The order of the levels of the log-cosh potential

In the continuum in three dimensions, H = −∇² + V(r) (ħ = 1, mass ½), with V(r) = 3 ln(cosh(r)). A level's label starts with its number of radial nodes plus one. In what order do the lowest levels come, and how short a proof does each step have?

Bounds are rounded outwards (lower ones down, upper ones up), and each staircase's heights away from the curve that it bounds, sometimes with an extra margin. Gaps between levels come from the printed numbers.

At a fixed energy ε, the reduced radial function obeys w″ = Qw, with Q = ℓ(ℓ + 1)/r² + (V − ε). By Sturm's theorem its zeros count the sector's levels below ε, and raising Q can only remove zeros. So a staircase above Q can prove that one level is below ε, and a staircase below Q that the next is above. The table lists consecutive levels from a validated integration, with the running number of states, not counting spin. It then gives the uncertified kinetic energy, the gap to the next level, between the middles of their intervals and relative to the lower one's kinetic energy, a separating ε, and the fewest steps found for the two staircases, with at most 60 each and round radii.

level | E between | states | ⟨T⟩ | gap | ε | steps
1s | 3.211 and 3.212 | 1 | 1.43 | 133% | 4.2 | 5 + 2
1p | 5.108 and 5.109 | 4 | 2.19 | 71% | 5.9 | 8 + 5
2s | 6.658 and 6.659 | 5 | 2.73 | 7.2% | 6.76 | 47 + 41
1d | 6.854 and 6.855 | 10 | 2.86 | 48% | 7.5 | 9 + 8
2p | 8.221 and 8.222 | 13 | 3.30 | 7.8% | 8.4 | 46 + 47
1f | 8.477 and 8.478 | 20 | 3.44 | 32% | 9 | 10 + 9
3s | 9.573 and 9.574 | 21 | 3.76 | 3.7% | – | none found
2d | 9.713 and 9.714 | 26 | 3.84 | 7.5% | 9.9 | 42 + 32
1g | 10.000 and 10.001 | 35 | 3.98 | – | – | –

Three of these pairs of staircases are written out below. On a step of height ±k², let a be k times its length. Then y = w′/w becomes k(y + k tanh a)/(k + y tanh a) for +k², and k(y − k tan a)/(k + y tan a) for −k². w starts at zero, and the last step adds a zero if it's entered with y < −k. A wall is an infinitely high step, which starts w at zero or ends the count. Each row gives the radius where a step ends, its height (proved in interval arithmetic), a, the new y and the zeros so far. The proof itself uses unrounded a and y.

For 1p < 5.9, Q = 2/r² − 5.9 + 3 ln(cosh(r)), and a staircase above Q must give at least one zero:
r | height | a | y | zeros
0.32 | wall | – | ∞ | 0
0.6 | 13.79 | 1.040 | 4.774 | 0
0.86 | 0.17 | 0.1072 | 2.154 | 0
1.65 | −2.18 | 1.166 | −0.2938 | 0
2.05 | −1.3 | 0.4561 | −0.9767 | 0
2.55 | 0.01 | 0.05000 | −1.897 | 0
3.6 | 2.98 | 1.813 | 6.191 | 1
∞ | wall | – | – | 1

For 2s > 5.9, Q = 3 ln(cosh(r)) − 5.9, and a staircase below Q must give at most one zero:
r | height | a | y | zeros
1.6 | −5.91 | 3.890 | 2.620 | 1
2.05 | −3.06 | 0.7872 | 0.3452 | 1
2.45 | −1.79 | 0.5352 | −0.3885 | 1
3 | −0.61 | 0.4296 | −0.9666 | 1
∞ | 1.02 | – | k ≈ 1.010 | 1

For 1d < 7.5, Q = 6/r² − 7.5 + 3 ln(cosh(r)), and a staircase above Q must give at least one zero:
r | height | a | y | zeros
0.62 | wall | – | ∞ | 0
0.98 | 8.66 | 1.059 | 3.747 | 0
1.3 | 0.01 | 0.03200 | 1.706 | 0
2.1 | −1.87 | 1.094 | −0.2758 | 0
2.4 | −1.31 | 0.3434 | −0.7495 | 0
2.75 | −0.52 | 0.2524 | −1.278 | 0
3.3 | 0.88 | 0.5159 | −2.357 | 0
4.7 | 4.8 | 3.067 | 2.468 | 1
∞ | wall | – | – | 1

For 2p > 7.5, Q = 2/r² − 7.5 + 3 ln(cosh(r)), and a staircase below Q must give at most one zero:
r | height | a | y | zeros
0.41 | 4.64 | 0.8832 | 3.042 | 0
0.66 | −2.3 | 0.3791 | 1.355 | 0
2.1 | −4.34 | 3.000 | 1.821 | 1
2.45 | −2.79 | 0.5846 | 0.4158 | 1
2.8 | −1.88 | 0.4799 | −0.2572 | 1
3.2 | −0.92 | 0.3837 | −0.7226 | 1
3.8 | 0.22 | 0.2814 | −1.029 | 1
∞ | 1.96 | – | k ≈ 1.400 | 1

For 1f < 9, Q = 12/r² − 9 + 3 ln(cosh(r)), and a staircase above Q must give at least one zero:
r | height | a | y | zeros
0.79 | wall | – | ∞ | 0
1.15 | 11.09 | 1.199 | 3.996 | 0
1.45 | 1.74 | 0.3957 | 2.099 | 0
1.7 | −0.86 | 0.2318 | 1.225 | 0
2.45 | −1.7 | 0.9779 | −0.2963 | 0
2.75 | −1.23 | 0.3327 | −0.7487 | 0
3.1 | −0.52 | 0.2524 | −1.276 | 0
3.6 | 0.65 | 0.4031 | −2.455 | 0
5 | 4.41 | 2.940 | 2.256 | 1
∞ | wall | – | – | 1

For 3s > 9, Q = 3 ln(cosh(r)) − 9, and a staircase below Q must give at most two zeros:
r | height | a | y | zeros
1.25 | −9.01 | 3.752 | 4.290 | 1
1.6 | −7.1 | 0.9326 | 0.2201 | 1
2.5 | −6.16 | 2.234 | 3.834 | 2
2.8 | −3.56 | 0.5660 | 1.150 | 2
3.1 | −2.67 | 0.4902 | 0.2022 | 2
3.4 | −1.78 | 0.4002 | −0.3404 | 2
3.7 | −0.88 | 0.2814 | −0.6833 | 2
4.2 | 0.02 | 0.07071 | −1.022 | 2
∞ | 1.52 | – | k ≈ 1.233 | 2